Consistent marginals for the spin-½ Ising–Heisenberg chain of linked triangles

Each cell n ∈ ℤ has spins aₙ, bₙ and cₙ of length ½ (ħ = 1), and

H = Σₙ [aᶻₙbᶻₙ + bᶻₙcᶻₙ + aᶻₙcᶻₙ + 0.75 cₙ·aₙ₊₁].

Bound the ground-state energy per cell, e, by requiring a cluster's density matrix to look translation invariant.

Gaps and percentages come from the printed, rounded numbers, unless stated otherwise.

On the consecutive sites a₁, b₁, c₁, a₂, b₂, c₂, a₃ (written a₁…a₃), sharing each term equally among its copies gives

K = (1/2) (aᶻ₁bᶻ₁ + aᶻ₂bᶻ₂ + bᶻ₁cᶻ₁ + bᶻ₂cᶻ₂ + aᶻ₁cᶻ₁ + aᶻ₂cᶻ₂) + (3/8) (c₁·a₂ + c₂·a₃),

whose translates add up to H. The sectors of K begin at −0.7495 for total Sᶻ = ±½ (35 states), −0.572 for ±3/2 (21), 0.0625 for ±5/2 (7) and 0.9375 for ±7/2 (1). So e ≥ −0.7495 (bounds are verified and rounded outwards). Averaged over translations, the true state has the same reduced density matrix (marginal) on a₁…a₂ and a₂…a₃, and minimizing ⟨K⟩ under that condition raises the bound to −0.7204. To see what matters, each row below requires one more operator to have the same mean on all its copies in the cluster. Each was picked for its gain and simplicity, from up to 13 tried at that step.

operator | copies' means in the previous optimal density matrix | e ≥ | part of the full gain so far | lost if only this row is dropped (from unrounded values)
aᶻₙbᶻₙ | −0.25, −0.08 | −0.7311 | 63% | 99.9%
cₙ·aₙ₊₁ | −0.63, −0.72 | −0.7210 | 98% | 37%
aᶻₙcᶻₙ | −0.055, 0.014 | −0.7204 | 100% | 2%

The multipliers of these conditions add terms that cancel between translates. Rounded, they give the certificate

K′ = 0.25 aᶻ₁bᶻ₁ + 0.75 aᶻ₂bᶻ₂ + 0.5 bᶻ₁cᶻ₁ + 0.5 bᶻ₂cᶻ₂ + 0.4 aᶻ₁cᶻ₁ + 0.6 aᶻ₂cᶻ₂ + 0.6 c₁·a₂ + 0.15 c₂·a₃.

The sectors of K′ begin at −0.7219 for total Sᶻ = ±½, −0.620 for ±3/2, −0.245 for ±5/2 and 0.9375 for ±7/2. So e ≥ −0.7219. The last row's −0.7204 uses the multipliers before rounding, in a separate certificate.

Matrix-product states of bond dimension χ give e ≤ −0.71749 (χ = 2) and −0.71764 (χ = 4 to 32). The best product state found has −0.43750, so the correlation energy is about 0.28014. The table's three lower bounds impose no condition, equal means for the terms of H, and equal marginals. The gap from the third to −0.71764 is given relative to the correlation energy.

best cluster tried of each length | states | no condition | terms of H | marginals | gap | time
a₁…a₂ | 16 | −0.8125 | −0.8125 | −0.8125 | 34% | 0.3 s
a₁…b₂ | 32 | −0.792 | −0.732 | −0.732 | 5.1% | 0.03 s
a₁…c₂ | 64 | −0.8125 | −0.732 | −0.732 | 5.1% | 0.04 s
a₁…a₃ | 128 | −0.7495 | −0.7204 | −0.7204 | 0.99% | 0.1 s
a₁…b₃ | 256 | −0.747 | −0.7204 | −0.7204 | 0.99% | 0.1 s
a₁…c₃ | 512 | −0.762 | −0.7187 | −0.71863 | 0.35% | 0.5 s
a₁…a₄ | 1024 | −0.743 | −0.71824 | −0.71821 | 0.20% | 4 s

Hence −0.71821 ≤ e ≤ −0.71764. The lower bound comes from the marginals on a₁…a₄, by a separate certificate that is not printed. On a₁…a₄, operators outside H close 5% of the gap left at −0.71824.

uncertified mean | optimum on 7 spins | on 10 | trial state
aᶻₙbᶻₙ | −0.113 | −0.116 | −0.117
bᶻₙcᶻₙ | −0.113 | −0.116 | −0.117
aᶻₙcᶻₙ | 0.007 | 0.015 | 0.019
cₙ·aₙ₊₁ | −0.669 | −0.669 | −0.670

The optimum has entropy 1.85 bits on a₁…a₃ but 1.92 on a₁…a₂, a drop that no translation-invariant state can have. On a₁…a₄ the drop is 0.079 bits.

With coefficient g on O = cₙ·aₙ₊₁, equal marginals within a₁…c₃ and freshly optimized trial states with χ ≤ 16 give:

g | e ≥ | e ≤ | product state | gap | ⟨O⟩ at the optimum | in the trial state
0.375 | −0.47407 | −0.47321 | −0.34375 | 0.66% | −0.631 | −0.630
0.75 | −0.71863 | −0.71764 | −0.43750 | 0.35% | −0.670 | −0.670
1.125 | −0.97450 | −0.97359 | −0.53125 | 0.21% | −0.693 | −0.693
1.5 | −1.23723 | −1.23644 | −0.62500 | 0.13% | −0.707 | −0.708
2.25 | −1.77466 | −1.77409 | −0.81250 | 0.059% | −0.724 | −0.724